Three lower bounds compared for a sech-type well on the line

(a) A particle on the line has H = −d²/dx² + V with V = −8 sech⁶x (ħ²/2m = 1). E₀ is its lowest energy. Bound E₀ by a solvable potential, by a factorization and by Temple's inequality.
(b) As in (a), with V = −12 sech⁶x.

Bounds are rounded outwards (lower ones down, upper ones up), and energy variances are rounded up. Gaps, percentages and ratios of misses come from the rounded numbers as printed.

(a) The ground state has no node, so work among even states. Put y = sech²x ∈ (0, 1], so that y′ = −2y tanh x, tanh²x = 1 − y and V = −8y³.

The Pöschl–Teller potential V₀ = −70y/9 has levels eₙ = −(7/3 − 2n)² for n < 7/6, and a continuum from 0. Since
  V − V₀ + 2/9 = 2/9 + 70y/9 − 8y³ = (1 − y)(2/9 + 8y + 8y²) ≥ 0
min–max gives E₀ ≥ −49/9 − 2/9 = −17/3.

For real W(x), integrating ‖ψ′ + Wψ‖² by parts gives H = A†A + U, with A = d/dx + W and U = V + W′ − W². As A†A ≥ 0, E₀ ≥ inf U, and a number lies under U if the difference can be written with no negative term. With W = (a + by) tanh x, U = −a² + (a² − 2ab + a − 2b)y + (2ab − b² + 3b)y² + (b² − 8)y³, and inf U is largest near a = 1.63 and b = 2.07. For W = (5/3 + 61y/30) tanh x,
  W′ = 61y²/10 − 12y/5 and W² = 25/9 + 4y − 793y²/300 − 3721y³/900
  U = −25/9 − 32y/5 + 2623y²/300 − 3479y³/900
  U + 431/100 = (y − 5/8)²(14081/3600 − 3479y/900) + (111/25600 − y/1280) ≥ 0
so E₀ ≥ −431/100 = −4.31.

Let E₁ be the bottom of the rest of the spectrum in this sector. The Pöschl–Teller potential V₀ = −35y/4 has levels eₙ = −(5/2 − 2n)² for n < 5/4, and a continuum from 0. Since
  V − V₀ = 35y/4 − 8y³ = y(1 − y)(8 + 8y) + 3y/4 ≥ 0
min–max gives E₁ ≥ −1/4. If E₁ ≥ ρ, then (H − E₀)(H − ρ) ≥ 0, so a state of mean energy η < ρ and variance σ² gives Temple's bounds η − σ²/(ρ − η) ≤ E₀ ≤ η.

For ψ = (1 + y)φ with φ = (sech x)^(5/2), (H + 4)ψ = (−9/4 − 15y/2 + 99y²/4 − 8y³ − 8y⁴)φ. Averaging over the normalized φ², ⟨yⁿ⁺¹⟩/⟨yⁿ⟩ = (2n + 5)/(2(n + 3)), so ⟨y⟩ = 5/6, ⟨y²⟩ = 35/48, ⟨y³⟩ = 21/32, ⟨y⁴⟩ = 77/128, ⟨y⁵⟩ = 143/256, ⟨y⁶⟩ = 2145/4096, ⟨y⁷⟩ = 12155/24576 and ⟨y⁸⟩ = 46189/98304. Then
  ‖ψ‖² = ⟨1 + 2y + y²⟩ = 1 + 5/3 + 35/48 = 163/48
  (ψ, (H + 4)ψ) = ⟨−9/4 − 39y/4 + 69y²/4 + 67y³/4 − 16y⁴ − 8y⁵⟩ = −9/4 − 65/8 + 805/64 + 1407/128 − 77/8 − 143/32 = −115/128
  ‖(H + 4)ψ‖² = ⟨81/16 + 135y/4 − 441y²/8 − 1341y³/4 + 12297y⁴/16 − 276y⁵ − 332y⁶ + 128y⁷ + 64y⁸⟩ = 81/16 + 225/8 − 5145/128 − 28161/128 + 946869/2048 − 9867/64 − 178035/1024 + 12155/192 + 46189/1536 = 4097/6144
so η = −4 + (−115/128)/(163/48) = −5561/1304 and σ² = (4097/6144)/(163/48) − (345/1304)² < 0.127. Thus E₀ ≥ −5561/1304 − 0.127/(−1/4 + 5561/1304) > −4.297.

So −4.297 ≤ E₀ ≤ −4.264, a gap of 0.88% of the zero-point energy (3.73). Numerically (uncertified) E₀ ≈ −4.2750. On the same scale the lower bounds −5.667, −4.310 and −4.297 miss it by 37%, 0.94% and 0.59%, and the upper by 0.29%. Here Temple's inequality comes 0.035/0.022 ≈ 1.6 times closer than the factorization.

(b) Put y = sech²x ∈ (0, 1], so that y′ = −2y tanh x, tanh²x = 1 − y and V = −12y³.

The Pöschl–Teller potential V₀ = −12y has levels eₙ = −(3 − 2n)² for n < 3/2, and a continuum from 0. Since
  V − V₀ = 12y − 12y³ = y(1 − y)(12 + 12y) ≥ 0
min–max gives E₀ ≥ −9.

With W = ay tanh x, U = −2ay + (3a − a²)y² + (a² − 12)y³, and inf U is largest near a = 4.58. For W = (9y/2) tanh x,
  W′ = 27y²/2 − 9y and W² = 81y²/4 − 81y³/4
  U = −9y − 27y²/4 + 33y³/4
  U + 91/12 = 91/12 − 9y − 27y²/4 + 33y³/4 = (y − 11/12)²(203/64 + 33y/4) + (333/64)(y − 35/36)² ≥ 0
so E₀ ≥ −91/12 > −7.584.

With the same comparison to V₀ = −12y, min–max gives E₁ ≥ −1.

For ψ = φ = (sech x)^(9/2), (H + 81/4)ψ = (99y/4 − 12y³)φ. Averaging over the normalized φ², ⟨yⁿ⁺¹⟩/⟨yⁿ⟩ = (2n + 9)/(2(n + 5)), so ⟨y⟩ = 9/10, ⟨y²⟩ = 33/40, ⟨y³⟩ = 429/560, ⟨y⁴⟩ = 1287/1792 and ⟨y⁶⟩ = 46189/71680. Then
  (ψ, (H + 81/4)ψ) = ⟨99y/4 − 12y³⟩ = 891/40 − 1287/140 = 3663/280
  ‖(H + 81/4)ψ‖² = ⟨9801y²/16 − 594y⁴ + 144y⁶⟩ = 323433/640 − 382239/896 + 415701/4480 = 109791/640
so η = −81/4 + 3663/280 = −2007/280 and σ² = 109791/640 − (3663/280)² < 0.406. Thus E₀ ≥ −2007/280 − 0.406/(−1 + 2007/280) > −7.234.

So −7.234 ≤ E₀ ≤ −7.167, a gap of 1.4% of the zero-point energy (4.81). Numerically (uncertified) E₀ ≈ −7.1939. On the same scale the lower bounds −9.000, −7.584 and −7.234 miss it by 38%, 8.1% and 0.83%, and the upper by 0.56%. Here Temple's inequality comes 0.3901/0.0401 ≈ 9.7 times closer than the factorization.